Hydrogen near a hard hyperbolic hollow

Let r₁ and r₂ be the distances from z = −0.5 and z = 0.5 on the axis. An electron is kept to r₁ − r₂ > 0.5, with ψ = 0 on the boundary and H = −½∇² − 1/r₂, in atomic units. Enclose E, the lowest level with L_z = 0, in the 3D continuum.

Bounds are rounded outwards (lower ones down, upper ones up), as are the least and greatest ratios before they are added. Gaps come from the printed numbers.

Removing the wall gives E ≥ −1/2.

With ξ, η = (r₁ ± r₂) and ψ = f(ξ)g(η), 2r₁r₂(H − ε)ψ/ψ = α(ξ) + β(η), where
  αf = (1 − ξ²)f″ − 2ξf′ − (½εξ² + ξ)f,
  βg = (η² − 1)g″ + 2ηg′ + (½εη² − η)g.
For positive f and g that vanish at the wall, min α + min β ≥ 0 proves E ≥ ε, and max α + max β ≤ 0 proves E ≤ ε, since (H − ε)ψ/ψ then has one sign (Barta). Write ε = −p²/0.5. Put t = (ξ − 1)/(ξ + 1) in f and η = 1 − ½t in g, with derivatives in t from now on. The form f = e^(−pξ)(ξ + 1)^σ u(t), with σ = 0.5/p − 1, keeps α bounded. When a quotient's numerator and denominator are expanded in t^j(1 − t)^(n − j), it is a weighted mean of the ratios of their coefficients.

At p = 0.197:
  38809αu = −(38809t − 77618t² + 38809t³)u″ − (38809 + 11182.508t − 80573t²)u′ − (81703.115519 + 91809t)u,
  u = 9 + 16t + t²,
  α = (−1356272.039671 − 2467686.976304t − 128608.131519t² − 8281t³)/[38809(9 + 16t + t²)],
  with ratios −1356272.039671/349281 ≈ −3.883, −6536503.095317/1668787 ≈ −3.917, −9132798.20314/2328540 ≈ −3.922, −3960848.147494/1009034 ≈ −3.925.
  βg = −(4t − t²)g″ − (4 − 2t)g′ − (1.038809 − 0.538809t + 0.00970225t²)g, and a finite β needs g″(1) = −(2/3)g′(1),
  g = (1 − t)(4 − t) = 4 − 5t + t²,
  β = (15.844764 − 2.805955t − 0.577618t² + 0.00970225t³)/(4 − t),
  with ratios 15.844764/4 ≈ 3.961, 44.728337/11 ≈ 4.066, 41.344764/10 ≈ 4.134, 12.47089325/3 ≈ 4.157.
Since −3.93 + 3.96 > 0, E ≥ −0.07762.

At p = 0.194:
  9409αu = −(9409t − 18818t² + 9409t³)u″ − (9409 + 3562.616t − 20273t²)u′ − (20245.190876 + 23409t)u,
  u = 1 + 3t,
  α = (−48472.190876 − 94832.420628t − 9408t²)/[9409(1 + 3t)],
  with ratios −48472.190876/9409 ≈ −5.1517, −191776.80238/47045 ≈ −4.0765, −152712.611504/37636 ≈ −4.0576.
  βg = −(4t − t²)g″ − (4 − 2t)g′ − (1.037636 − 0.537636t + 0.009409t²)g,
  g = (1 − t)(81 − 22t + t²) = 81 − 103t + 23t² − t³,
  β = (327.951484 − 95.623492t − 1.627757t² + 0.744634t³ − 0.009409t⁴)/(81 − 22t + t²),
  with ratios 327.951484/81 ≈ 4.0488, 1216.182444/302 ≈ 4.0271, 1679.210671/421 ≈ 3.9886, 1022.42458/260 ≈ 3.9324, 231.43546/60 ≈ 3.8573.
Since −4.057 + 4.049 < 0, E ≤ −0.07527.

Polynomials fitted to flatten α and β do better, and are checked exactly. Numerical solutions guide the fits and each ε. The ranges are taken at ε ≈ E, and gaps are relative to the free level's binding 1/2.
degree | range of α | range of β | lower | upper | relative gap | seconds
2 | 0.0011 | 0.20 | −0.0771 | −0.0741 | 0.0060 | 0.1
3 | 5.8e-5 | 0.029 | −0.07640 | −0.07596 | 8.8e-4 | 0.1
4 | 5.5e-6 | 0.0019 | −0.076178 | −0.076149 | 5.8e-5 | 0.1
6 | 1.8e-7 | 1.2e-5 | −0.07616378 | −0.07616359 | 3.8e-7 | 0.1
α and β approach the separation constants −4.021 and 4.021 (uncertified).

Scaling the wall and both foci together:
nucleus's z | lower | upper
0.35 | −0.07219 | −0.07218
0.45 | −0.07477 | −0.07476
0.5 | −0.07617 | −0.07616
0.7 | −0.08268 | −0.08267